Relaxation rate of a birth–death process with mate-limited reproduction

A count n = 0, 1, 2, … rises by one at rate b(n) = 16 + 4n²/(n + 1) (inflow + mate-limited reproduction) and falls by one at rate d(n) = 0.02n(n − 1)(n − 2) + 16 min(n, 5) (three-body loss + service). Bound the generator's gap Δ, with no cut-off on n.

Bounds are rounded outwards (lower ones down, upper ones up). Percentages come from the printed bounds.

For any observable f, the differences f(n+1) − f(n) decay under a tridiagonal matrix whose row n is −d(n), a(n) = b(n) + d(n+1), −b(n+1). Constants drop out, so its lowest level is Δ. A positive trial vector with successive ratios v(n) gives Chen's Barta-type bound Δ ≥ inf κ(n), κ = a(n) − d(n)/v(n−1) − b(n+1)v(n).
With v = 1, κ = (3n⁴ + 6n³ − 203n² − 606n − 200)/[50(n + 1)(n + 2)] for n ≥ 5, and runs 14, 38/3, 934/75, 12.56, 964/75, −2.70, −149/70, −1.42, …. Its least value is at n = 5, and gives no bound.
With v = 4/3, κ = (3n⁵ + 36n⁴ − 743n³ + 3964n² + 16740n + 14400)/[600(n + 1)(n + 2)] for n ≥ 5, and runs 8, 86/9, 12.12, 14.99, 18.1, 227/42, 174/35, 4.81, 4.95, 5.42, …. Its least value is at n = 7, so Δ ≥ 4.81.

From π(n+1)/π(n) = b(n)/d(n+1), the equilibrium π runs 0.3369, 0.3369, 0.1895, 0.0840, 0.0326, 0.0116, 0.0046, …, with median 1. Hardy's inequality gives Δ ≥ 1/(4B), where B is the largest product of a tail's probability and the resistance Σ1/(πb) between it and the median. From the unrounded π, the largest on each side are 1/b(0) = 1/16 for n = 0 and 0.137 × 0.412 for n ≥ 3. So Δ ≥ 1/(4 × 0.0625) ≥ 4.00.

To force κ ≥ x, take p(n) = b(n+1)v(n) from the pivots p(n) = a(n) − x − b(n)d(n)/p(n−1). Long values of b, d and a are shown to five digits, but used unrounded:
n | b | d | a | p at x = 9.6, rounded down | at 9.8, up
0 | 16 | 0 | 32 | 22.4 | 22.2
1 | 18 | 16 | 50 | 27.5 | 27.3
2 | 64/3 | 32 | 5209/75 | 35 | 34.7
3 | 25 | 48.12 | 89.48 | 45.5 | 45.1
4 | 28.8 | 64.48 | 110 | 59.5 | 59.1
5 | 98/3 | 81.2 | 1726/15 | 60.8 | 60.4
6 | 256/7 | 82.4 | 4227/35 | 61.6 | 61.1
7 | 40.5 | 84.2 | 127.22 | 62.2 | 61.7
8 | 400/9 | 86.72 | 134.52 | 62.9 | 62.3
9 | 48.4 | 90.08 | 142.8 | 63.8 | 63.1
10 | 576/11 | 94.4 | 8369/55 | 65 | 64.1
11 | 169/3 | 99.8 | 2441/15 | 66.6 | 65.3
12 | 784/13 | 106.4 | 174.63 | 68.6 | 66.6
13 | 450/7 | 114.32 | 187.97 | 71.2 | 67.9
14 | 1024/15 | 123.68 | 3043/15 | 74.6 | 68.8
15 | 72.25 | 134.6 | 219.45 | 79.4 | 68.4
16 | 1296/17 | 147.2 | 20216/85 | – | 64
17 | 722/9 | 161.6 | 258.14 | – | 45.8
18 | 1600/19 | 177.92 | 280.49 | – | −56.4
As p(15) ≥ b(16), continue with v = 1. Then κ(16 + j) − 9.6 ≥ (3j⁴ + 198j³ + 4213j² + 29858j + 12440)/[50(j + 17)(j + 18)] ≥ 0, so Δ ≥ 9.6. The pivot −56.4 shows that a finite block has a level at or below 9.8, so Δ ≤ 9.8.

The same two tests, with x optimized:
pivots kept | tail v | Δ ≥ | Δ ≤ | width over the best upper bound | seconds
4 | 11/8 | 4.87 | 15.1 | 105% | 0.1
7 | 11/8 | 4.87 | 12.9 | 83% | 0.1
11 | 9/7 | 7.57 | 11.3 | 38% | 0.1
14 | 11/10 | 9.53 | 10.32 | 8.1% | 0.08
18 | 1 | 9.6924 | 9.768 | 0.78% | 0.1
21 | 1 | 9.69998 | 9.7064 | 0.066% | 0.1
25 | 1 | 9.70077 | 9.70086 | <0.001% | 0.1

So 9.70077 ≤ Δ ≤ 9.70086, a width of under 0.001% of the upper bound. Hardy reaches 41% of that bound, and v = 4/3 reaches 50%. The test function n has ⟨b⟩/Var n ≈ 19.3/1.61, about 1.24 times that bound (uncertified).